Three lower bounds compared for a sextic potential in four dimensions

(a) A particle in four dimensions has H = −∇² + V with V = r⁶ (ħ²/2m = 1). E₀ is its lowest energy. Bound E₀ by a solvable potential, by a factorization and by Temple's inequality.
(b) E₀ is its lowest energy with angular momentum ℓ = 2. The rest is as in (a).

Bounds are rounded outwards (lower ones down, upper ones up), and energy variances are rounded up. Gaps, percentages and ratios of misses come from the rounded numbers as printed.

(a) The ground state has no node, so work among radial states. Here ∇²ψ = ψ″ + 3ψ′/r, with weight r³.

The harmonic potential V₀ = 4r² has levels eₙ = 2(4n + 4). Since
  V − V₀ + 25/8 = r⁶ − 4r² + 25/8 = r²(r² − 1)² + 2(r² − 5/4)² ≥ 0
min–max gives E₀ ≥ 8 − 25/8 = 39/8.

For real W(r), integrating ‖ψ′ + Wψ‖² by parts gives H = A†A + U, with A = d/dr + W and U = V + div W − W², where div W = W′ + 3W/r (it is enough to treat ψ that vanish near r = 0). As A†A ≥ 0, E₀ ≥ inf U, and a number lies under U if the difference can be written with no negative term. With W = br³ + ar, U = (1 − b²)r⁶ − 2abr⁴ + (6b − a²)r² + 4a, and inf U is largest near a = 1.52 and b = 0.577. For W = 3r³/5 + 38r/25,
  div W = 18r²/5 + 152/25 and W² = 9r⁶/25 + 228r⁴/125 + 1444r²/625
  U = 16r⁶/25 − 228r⁴/125 + 806r²/625 + 152/25
  U − 121/20 = 16r⁶/25 − 228r⁴/125 + 806r²/625 + 3/100 = (16/25)r²(r² − 29/20)² + (4/125)(r² − 7/8)² + 11/2000 ≥ 0
so E₀ ≥ 121/20 = 6.05.

Let E₁ be the next level in this sector. The harmonic potential V₀ = 9r² has levels eₙ = 3(4n + 4). Since
  V − V₀ + 32/3 = r⁶ − 9r² + 32/3 = r²(r² − 2)² + 4(r² − 13/8)² + 5/48 ≥ 0
min–max gives E₁ ≥ 24 − 32/3 = 40/3. If E₁ ≥ ρ, then (H − E₀)(H − ρ) ≥ 0, so a state of mean energy η < ρ and variance σ² gives Temple's bounds η − σ²/(ρ − η) ≤ E₀ ≤ η.

For ψ = φ = e^(−3r²/2), (H − 12)ψ = (r⁶ − 9r²)φ. Averaging over the normalized φ², ⟨rⁿ⁺²⟩/⟨rⁿ⟩ = (n + 4)/6, so ⟨r²⟩ = 2/3, ⟨r⁴⟩ = 2/3, ⟨r⁶⟩ = 8/9, ⟨r⁸⟩ = 40/27 and ⟨r¹²⟩ = 560/81. Then
  (ψ, (H − 12)ψ) = ⟨r⁶ − 9r²⟩ = 8/9 − 6 = −46/9
  ‖(H − 12)ψ‖² = ⟨r¹² − 18r⁸ + 81r⁴⟩ = 560/81 − 80/3 + 54 = 2774/81
so η = 12 − 46/9 = 62/9 and σ² = 2774/81 − (46/9)² = 658/81. Thus E₀ ≥ 62/9 − (658/81)/(40/3 − 62/9) = 1469/261 > 5.62.

So 6.05 ≤ E₀ ≤ 6.89, a gap of 13% of the zero-point energy. Numerically (uncertified) E₀ ≈ 6.298. On the same scale the lower bounds 4.87, 6.05 and 5.62 miss it by 23%, 3.9% and 11%, and the upper by 9.4%. Here the factorization comes 0.678/0.248 ≈ 2.7 times closer than Temple's inequality.

(b) Writing ψ = r²Yf(r), with Y a spherical harmonic, makes f a radial function in 8 dimensions, with ∇²f = f″ + 7f′/r and weight r⁷.

The harmonic potential V₀ = 25r²/4 has levels eₙ = (5/2)(4n + 8). Since
  V − V₀ + 49/8 = r⁶ − 25r²/4 + 49/8 = r²(r² − 3/2)² + 3(r² − 17/12)² + 5/48 ≥ 0
min–max gives E₀ ≥ 20 − 49/8 = 111/8.

For real W(r), integrating ‖f′ + Wf‖² by parts gives H = A†A + U, with A = d/dr + W and U = V + div W − W², where div W = W′ + 7W/r (it is enough to treat f that vanish near r = 0). With W = br² + a/r, U = r⁶ − b²r⁴ + (9b − 2ab)r + (6a − a²)/r², and inf U is largest near a = 0.467 and b = 2.05. For W = 61r²/30 + 1/(2r),
  div W = 183r/10 + 3/r² and W² = 3721r⁴/900 + 61r/30 + 1/(4r²)
  U = r⁶ − 3721r⁴/900 + 244r/15 + 11/(4r²)
  r²(U − 631/40) = r⁸ − 3721r⁶/900 + 244r³/15 − 631r²/40 + 11/4 = (r − 4/3)²[(r − 5/6)²(r⁴ + 13r³/3 + 1159r²/150 + 22477r/2700 + 4298/2025) + 449r²/3240 + 10331r/97200] + (1/8)(r − 1)² + 611r/218700 + 245/52488 ≥ 0
so E₀ ≥ 631/40 > 15.77.

The harmonic potential V₀ = 9r² has levels eₙ = 3(4n + 8). Since
  V − V₀ + 32/3 = r⁶ − 9r² + 32/3 = r²(r² − 2)² + 4(r² − 13/8)² + 5/48 ≥ 0
min–max gives E₁ ≥ 36 − 32/3 = 76/3.

For f = (1 + r²)φ with φ = e^(−2r²), (H − 16)f = (r⁸ + r⁶ − 16r⁴ + 16r²)φ. Averaging over the normalized φ², ⟨rⁿ⁺²⟩/⟨rⁿ⟩ = (n + 8)/8, so ⟨r²⟩ = 1, ⟨r⁴⟩ = 5/4, ⟨r⁶⟩ = 15/8, ⟨r⁸⟩ = 105/32, ⟨r¹⁰⟩ = 105/16, ⟨r¹²⟩ = 945/64, ⟨r¹⁴⟩ = 4725/128 and ⟨r¹⁶⟩ = 51975/512. Then
  ‖f‖² = ⟨r⁴ + 2r² + 1⟩ = 5/4 + 2 + 1 = 17/4
  (f, (H − 16)f) = ⟨r¹⁰ + 2r⁸ − 15r⁶ + 16r²⟩ = 105/16 + 105/16 − 225/8 + 16 = 1
  ‖(H − 16)f‖² = ⟨r¹⁶ + 2r¹⁴ − 31r¹² + 288r⁸ − 512r⁶ + 256r⁴⟩ = 51975/512 + 4725/64 − 29295/64 + 945 − 960 + 320 = 11575/512
so η = 16 + 1/(17/4) = 276/17 and σ² = (11575/512)/(17/4) − (4/17)² < 5.27. Thus E₀ ≥ 276/17 − 5.27/(76/3 − 276/17) > 15.65.

So 15.77 ≤ E₀ ≤ 16.24, a gap of 2.9% of the height above the bottom of the well. Numerically (uncertified) E₀ ≈ 16.051. On the same scale the lower bounds 13.87, 15.77 and 15.65 miss it by 14%, 1.8% and 2.5%, and the upper by 1.2%. Here the factorization comes 0.401/0.281 ≈ 1.4 times closer than Temple's inequality.